He⁺ in an anisotropic trap, m = 2, odd in z: a two-sided bound from Temple's inequality, and the terms that raise the lower bound

An electron moves at distance r from a charge 2 fixed at the origin, and at distance ρ from the z axis. A harmonic trap centred on the origin has frequency 0.3 along z and 0.08 across. E is the lowest level with angular momentum 2 about the z axis that is odd in z. In atomic units
  H = −∇²/2 + V, with V = −2/r + 2ρ²/625 + 9z²/200.
The task is to bound E from both sides, without a basis set. Proved bounds are rounded outwards at each step, starting from unrounded values. The window and the final percentages come from the printed energies, and a number after “at most” is rounded up.

The configurations are 0 ≤ ρ ≤ r, and V = −2/r + 9r²/200 − 209ρ²/5000. The lowest state is unique and has no nodes beyond those that its symmetry forces, so it is χ times a function of r and ρ, where χ = (x + iy)²z. As ∇²χ = 0, ∇²(χf) = χΔf, where Δf = ∇²f + 2∇χ·∇f/χ. Then
  |∇r|² = 1, |∇ρ|² = 1, ∇r·∇ρ = ρ/r, Δr = 8/r, Δρ = 5/ρ.

Let E₁ be the next level among states of this form, or the start of their continuum if there is none. On these states (H − E)(H − E₁) ≥ 0, as no level lies between. For a trial state with mean ⟨H⟩ < E₁ and variance σ² = ⟨H²⟩ − ⟨H⟩², that gives
  ⟨H⟩ − σ²/(E₁ − ⟨H⟩) ≤ E ≤ ⟨H⟩ (Temple's inequality).
E₁ may be replaced by a proved lower bound that is still above ⟨H⟩, but not by a variational estimate, which is too high. So first bound E₁ from below.

Share the kinetic energy between K = −κ∇²/2 − 2/r and L = −η²∇²/2 + 2ρ²/625 + 9z²/200, with κ + η² = 1.
Take K first. This is hydrogen-like, with levels −2/(κn²), and among all states with this symmetry there is one with n = 4 below those with n = 5. So its two lowest levels are at least K₀ = −1/(8κ) and K₁ = −2/(25κ).
Now take L. This is an oscillator with frequencies 0.08η across the axis and 0.3η along it. So its two lowest levels are at least L₀ = 0.69η and L₁ = 0.85η.
By Weyl's inequality, E₁ is at least K₁ + L₀ and at least K₀ + L₁. Scan η from 0 to 0.95 in steps of 0.05. Some of the results, including the best, are:
  η | K₁ + L₀ | K₀ + L₁
  0 | −0.080 | −0.125
  0.3 | 0.119 | 0.117
  0.6 | 0.289 | 0.314
  0.9 | 0.199 | 0.107
  0.75 | 0.334 | 0.351
The best is η = 0.75, which proves E₁ ≥ 0.351.

Another way is to use 1/r ≤ 1/ρ, where ρ is the distance from the axis, and leave out the trap across it. The motions along and across the axis then separate. Across it, there is a two-dimensional hydrogen-like atom, with levels −2/n², and with this angular momentum the lowest two have n = 5/2 and 7/2, and are −8/25 and −8/49. Along it, there is an oscillator of frequency 0.3, whose two lowest levels of this symmetry are 0.45 and 1.05. Exciting one or the other gives at least 0.286 or 0.730, which proves E₁ ≥ 0.286.

The better of these is E₁ ≥ 0.351. Now take ψ = χP exp(−S). For any function g,
  H(χg exp(−S)) = χ(Wg + ∇S·∇g − Δg/2) exp(−S), with W = V + ΔS/2 − |∇S|²/2.
The variance is the mean square of Hψ/ψ − ⟨H⟩, the deviation of the local energy. Each round shows how much of it lies in a few regions, but chooses its term by scanning a fixed list of 13 terms for P and 3 for S, with S limited to three terms in all. A constant in a denominator is tried at two values, and the better is used. Terms are ranked by the lower bound that they give, or by ⟨H⟩ if they give none. The best term, one of the next four, the one with the lowest ⟨H⟩ and a few drawn at random are shortlisted and optimized more thoroughly, and the best of them is kept. A large variational calculation, which is no part of the proof, is done first to set the regions and the constants, to measure gains and to judge when to stop.
The tables below are only computed. Those of the shortlists use unrounded values, and leave out near-ties with the best. For each state that is kept, P is optimized again after S is rounded, and ⟨H⟩ and σ² are enclosed by quadrature with rigorous error bounds.

Start with S = 1.1r and P = 1.
Then ⟨H⟩ ≈ 0.37360 and σ² ≤ 0.0613. As ⟨H⟩ is above 0.351, this gives no lower bound yet.

Round 1. Of four regions, which may overlap, those with the most variance are:
  region | probability | share of σ² | mean deviation there
  r < 3 | 22% | 25% | 0.15
  r > 6 | 9% | 36% | 0.20
  ρ < 2.5 | 28% | 30% | 0.16
With S = αr, some shortlisted terms for P have these values of ∇S·∇g − Δg/2:
  g = r: α − 4/r
  g = ρ⁴/r³: −16ρ²/r³ + 18ρ⁴/r⁵ + αρ⁴/r⁴
  g = ρ²: 2αρ²/r − 6
With all the parameters optimized again for each shortlisted term:
  term | its coefficient | ⟨H⟩ | σ² | lower bound
  r in P | −1.5 | 0.3554 | 0.0405 | none
  ρ⁴/r³ in P | 0.49 | 0.3190 | 0.0361 | −0.81
  r² − ρ² in S | 0.093 | 0.2963 | 0.00382 | 0.227
  ρ² in P | 0.44 | 0.3151 | 0.0252 | −0.387
Keep r² − ρ² in S. Rounded, S = 0.74r + 0.093(r² − ρ²) and P = 1.
Then ⟨H⟩ ≈ 0.29632 and σ² ≤ 0.00382. Temple's correction is at most 0.00382/0.0546 ≤ 0.0700, which proves 0.2263 ≤ E ≤ 0.2964.

Round 2. Of four regions, which may overlap, those with the most variance are:
  region | probability | share of σ² | mean deviation there
  r > 6 | 24% | 46% | 0.050
  ρ < 2.5 | 11% | 34% | 0.03
  ρ > 6 | 17% | 43% | 0.063
With S = αr + β(r² − ρ²), some shortlisted terms for P have these values of ∇S·∇g − Δg/2:
  g = ρ²: 2αρ²/r − 6
  g = ρ²/r: −6/r + 5ρ²/r³ + αρ²/r² − 2βρ²/r + 2βρ⁴/r³
With all the parameters optimized again for each shortlisted term:
  term | its coefficient | ⟨H⟩ | σ² | lower bound
  ρ² in P | −0.0069 | 0.292201 | 0.00192 | 0.2596
  ρ²/r in P | −0.081 | 0.292393 | 0.00178 | 0.2620
  r² in S | 0.035 | 0.289470 | 1.76×10⁻⁴ | 0.28662
Keep r² in S. Rounded, S = 0.45r + 0.086(r² − ρ²) + 0.035r² and P = 1.
Then ⟨H⟩ ≈ 0.289473 and σ² ≤ 1.77×10⁻⁴. Temple's correction is at most 1.77×10⁻⁴/0.0615 ≤ 0.00288, which proves 0.28659 ≤ E ≤ 0.28948.

Round 3. Of four regions, which may overlap, those with the most variance are:
  region | probability | share of σ² | mean deviation there
  r > 6 | 15% | 37% | −0.004
  ρ < 2.5 | 11% | 31% | −0.013
  ρ > 6 | 10% | 25% | −0.011
With S = αr + β(r² − ρ²) + γr², some shortlisted terms for P have these values of ∇S·∇g − Δg/2:
  g = r²: −9 + 2αr + 4βr² − 4βρ² + 4γr²
  g = rρ⁴: −16rρ² − 8ρ⁴/r + 5αρ⁴ + 2βrρ⁴ − 2βρ⁶/r + 10γrρ⁴
  g = ρ⁴: −16ρ² + 4αρ⁴/r + 8γρ⁴
With all the parameters optimized again for each shortlisted term:
  term | its coefficient | ⟨H⟩ | σ² | lower bound
  ρ²/(10 + r²) in P | −0.33 | 0.289283 | 2.26×10⁻⁵ | 0.28892
  r² in P | 0.010 | 0.289487 | 1.72×10⁻⁴ | 0.28669
  rρ⁴ in P | 0.0000066 | 0.289411 | 1.47×10⁻⁴ | 0.28702
  ρ⁴ in P | 0.00024 | 0.289334 | 8.57×10⁻⁵ | 0.28794
Keep ρ²/(10 + r²) in P. Rounded, S = 0.383r + 0.097(r² − ρ²) + 0.0364r² and P = 1 − 0.33ρ²/(10 + r²).
Then ⟨H⟩ ≈ 0.2892837 and σ² ≤ 2.29×10⁻⁵. Temple's correction is at most 2.29×10⁻⁵/0.0617 ≤ 3.72×10⁻⁴, which proves 0.288911 ≤ E ≤ 0.289284.

Round 4. Of four regions, which may overlap, those with the most variance are:
  region | probability | share of σ² | mean deviation there
  r < 3 | 10% | 26% | 0.0021
  r > 6 | 16% | 32% | −0.0001
  ρ < 2.5 | 11% | 42% | −0.0003
With S = αr + β(r² − ρ²) + γr², some shortlisted terms for P have these values of ∇S·∇g − Δg/2:
  g = ρ²: −6 + 2αρ²/r + 4γρ²
  g = ρ⁶/r⁵: −30ρ⁴/r⁵ + 35ρ⁶/r⁷ + αρ⁶/r⁶ − 10βρ⁶/r⁵ + 10βρ⁸/r⁷ + 2γρ⁶/r⁵
  g = ρ⁴/r²: −16ρ²/r² + 13ρ⁴/r⁴ + 2αρ⁴/r³ − 4βρ⁴/r² + 4βρ⁶/r⁴ + 4γρ⁴/r²
With all the parameters optimized again for each shortlisted term:
  term | its coefficient | ⟨H⟩ | σ² | lower bound
  ρ² in P | 0.0037 | 0.2892794 | 1.80×10⁻⁵ | 0.288988
  r² in P | 0.0048 | 0.2892842 | 1.99×10⁻⁵ | 0.288961
  ρ⁶/r⁵ in P | 0.0057 | 0.2892712 | 1.34×10⁻⁵ | 0.289055
  ρ⁴/r² in P | 0.0025 | 0.2892696 | 1.04×10⁻⁵ | 0.289101
Keep ρ⁴/r² in P. Rounded, S = 0.382r + 0.093(r² − ρ²) + 0.039r² and P = 1 − 0.34ρ²/(10 + r²) + 0.0024ρ⁴/r².
Then ⟨H⟩ ≈ 0.2892698 and σ² ≤ 1.06×10⁻⁵. Temple's correction is at most 1.06×10⁻⁵/0.0617 ≤ 1.72×10⁻⁴, which proves 0.289097 ≤ E ≤ 0.289270.

Round 5. Of four regions, which may overlap, those with the most variance are:
  region | probability | share of σ² | mean deviation there
  r < 3 | 10% | 54% | 0.0018
  r > 6 | 16% | 30% | 0.0014
  ρ < 2.5 | 11% | 58% | 0.0015
With S = αr + β(r² − ρ²) + γr², some shortlisted terms for P have these values of ∇S·∇g − Δg/2:
  g = ρ²/r: −6/r + 5ρ²/r³ + αρ²/r² − 2βρ²/r + 2βρ⁴/r³ + 2γρ²/r
With all the parameters optimized again for each shortlisted term:
  term | its coefficient | ⟨H⟩ | σ² | lower bound
  ρ²/(10 + r) in P | −0.020 | 0.2892683 | 1.01×10⁻⁵ | 0.289104
  ρ²/r in P | no gain (meaning under about 1% of what is left to gain)
  r² in P | −0.0045 | 0.2892672 | 7.22×10⁻⁶ | 0.289150
  rρ⁴ in P | 0.00000064 | 0.2892677 | 9.81×10⁻⁶ | 0.289109
Keep r² in P. Rounded, S = 0.392r + 0.093(r² − ρ²) + 0.032r² and P = 1 − 0.34ρ²/(10 + r²) + 0.0028ρ⁴/r² − 0.00466r².
Then ⟨H⟩ ≈ 0.2892678 and σ² ≤ 7.46×10⁻⁶. Temple's correction is at most 7.46×10⁻⁶/0.0617 ≤ 1.21×10⁻⁴, which proves 0.289146 ≤ E ≤ 0.289268.

Round 6. Of four regions, which may overlap, those with the most variance are:
  region | probability | share of σ² | mean deviation there
  r < 3 | 10% | 61% | 0.0025
  r > 6 | 16% | 24% | 0.0006
  ρ < 2.5 | 11% | 63% | 0.0023
With S = αr + β(r² − ρ²) + γr², some shortlisted terms for P have these values of ∇S·∇g − Δg/2:
  g = r³: −15r + 3αr² + 6βr³ − 6βrρ² + 6γr³
  g = rρ²: −6r − 6ρ²/r + 3αρ² + 2βrρ² − 2βρ⁴/r + 6γrρ²
With all the parameters optimized again for each shortlisted term:
  term | its coefficient | ⟨H⟩ | σ² | lower bound
  ρ⁶/r⁵ in P | −0.0058 | 0.2892656 | 5.70×10⁻⁶ | 0.289173
  rρ⁴ in P | 0.000019 | 0.2892664 | 3.73×10⁻⁶ | 0.289206
  r³ in P | 0.00027 | 0.2892655 | 6.60×10⁻⁶ | 0.289159
  ρ⁴ in P | 0.000010 | 0.2892649 | 5.31×10⁻⁶ | 0.289179
  ρ²/(10 + r) in P | no gain
  ρ² in P | 0.0062 | 0.2892650 | 4.72×10⁻⁶ | 0.289189
  rρ² in P | 0.00023 | 0.2892646 | 4.98×10⁻⁶ | 0.289184
Keep rρ⁴ in P, although rρ² in P gives a lower ⟨H⟩. Rounded, S = 0.42r + 0.087(r² − ρ²) + 0.051r² and P = 1 − 0.225ρ²/(10 + r²) + 0.0006ρ⁴/r² + 0.0147r² + 0.00002rρ⁴.
Then ⟨H⟩ ≈ 0.28926640 and σ² ≤ 3.80×10⁻⁶. Temple's correction is at most 3.80×10⁻⁶/0.0617 ≤ 6.16×10⁻⁵, which proves 0.2892047 ≤ E ≤ 0.2892664.
Only six rounds were planned, so stop here.

The window is 6.2×10⁻⁵ wide. The large variational calculation gives E ≈ 0.2892626 and E₁ ≤ 0.516 (computed). So 94% of the window lies below E, and a better bound on E₁ could cut Temple's correction by at most 73%.